The least nuclear charge that holds three bosons, one of charge −1 and two of charge −2

In the continuum, bosons of unit mass, one of charge −1 and two of charge −2, surround a fixed charge Z: H = Σ (pᵢ²/2 − Zqᵢ/rᵢ) + Σ qᵢqⱼ/rᵢⱼ, with qᵢ their charges' magnitudes. Bound Z*, the infimum of the Z at which the bottom E of its spectrum is an eigenvalue.

Bounds are rounded outwards (lower ones down, upper ones up). Gaps come from the printed bounds.

1. Lieb's argument. Let ψ be a normalizable ground state, and take the inner product of (H − E)ψ = 0 with rᵢψ, the weight being cut off far away if need be. The Hamiltonian without particle i is at least E, and the kinetic term is positive, as rp² + p²r > 0 by Hardy's inequality. So Σⱼ qᵢqⱼ⟨rᵢ/rᵢⱼ⟩ < Zqᵢ. Summed over any group, with rᵢ + rⱼ ≥ rᵢⱼ, this gives (Σq)² − Σq² < 2ZΣq. Taking in more and more of the particles:
Charge −2: Z > (4² − 2·4)/8 = 1
All particles: Z > (5² − (1 + 2·4))/10 = 1.6

2. Adding the last particle. Multiply a lowest state of the others by e^(−ζr), whose normalized density has a potential nowhere above ζ. Symmetry needn't be imposed, as the lowest energy is always bosonic. The energy changes by at most ζ²/2 − (Z − 4)ζ for a charge −1 and ζ²/2 − 2(Z − 3)ζ for a charge −2. For Z > 4 each can be negative, so E lies below every threshold, and is an eigenvalue by the HVZ theorem.

Result: 1.6 ≤ Z* ≤ 4. Relative to the charge that makes it neutral, 5, the gaps are 60.0% (charge −2) and 48.0% (all particles).

At Z = 6, the best ζ in step 2 shows that removal costs I ≥ 2²/2 for a charge −1 and 6²/2 for a charge −2. The Hamiltonian without particle i is then at least E + Iᵢ, and step 1 sharpens to Σ Iᵢ⟨rᵢ⟩ < ZΣq − Σ qᵢqⱼ, over pairs. That gives 2⟨r⟩₁ + 36⟨r⟩₂ < 6·5 − 8 = 22, where the subscript is q. So the mean radii are below 11 and 0.612.

Second case. Bosons of unit mass, two of charge −1 and three of charge −2, surround a fixed charge Z: H = Σ (pᵢ²/2 − Zqᵢ/rᵢ) + Σ qᵢqⱼ/rᵢⱼ, with qᵢ their charges' magnitudes.

1. Lieb's argument.
Charge −2: Z > (6² − 3·4)/12 = 2
All particles: Z > (8² − (2 + 3·4))/16 = 25/8 ≥ 3.12

2. Adding the last particle. The energy changes by at most ζ²/2 − (Z − 7)ζ for a charge −1 and ζ²/2 − 2(Z − 6)ζ for a charge −2. For Z > 7 each can be negative, so E lies below every threshold, and is an eigenvalue by the HVZ theorem.

Result: 3.12 ≤ Z* ≤ 7. Relative to the charge that makes it neutral, 8, the gaps are 62.5% (charge −2) and 48.5% (all particles).

At Z = 9, the best ζ in step 2 shows that removal costs I ≥ 2²/2 for a charge −1 and 6²/2 for a charge −2. That gives 4⟨r⟩₁ + 54⟨r⟩₂ < 9·8 − 25 = 47, where the subscript is q. So the mean radii are below 11.8 and 0.871.

Third case. Bosons of unit mass, three of charge −1 and one of charge −2, surround a fixed charge Z: H = Σ (pᵢ²/2 − Zqᵢ/rᵢ) + Σ qᵢqⱼ/rᵢⱼ, with qᵢ their charges' magnitudes.

1. Lieb's argument.
All particles: Z > (5² − (3 + 4))/10 = 1.8

2. Adding the last particle. The energy changes by at most ζ²/2 − (Z − 4)ζ for a charge −1 and ζ²/2 − 2(Z − 3)ζ for a charge −2. For Z > 4 each can be negative, so E lies below every threshold, and is an eigenvalue by the HVZ theorem.

Result: 1.8 ≤ Z* ≤ 4. The gap is 44.0% of the charge that makes it neutral, 5.

At Z = 6, the best ζ in step 2 shows that removal costs I ≥ 2²/2 for a charge −1 and 6²/2 for a charge −2. That gives 6⟨r⟩₁ + 18⟨r⟩₂ < 6·5 − 9 = 21, where the subscript is q. So the mean radii are below 3.5 and 1.17.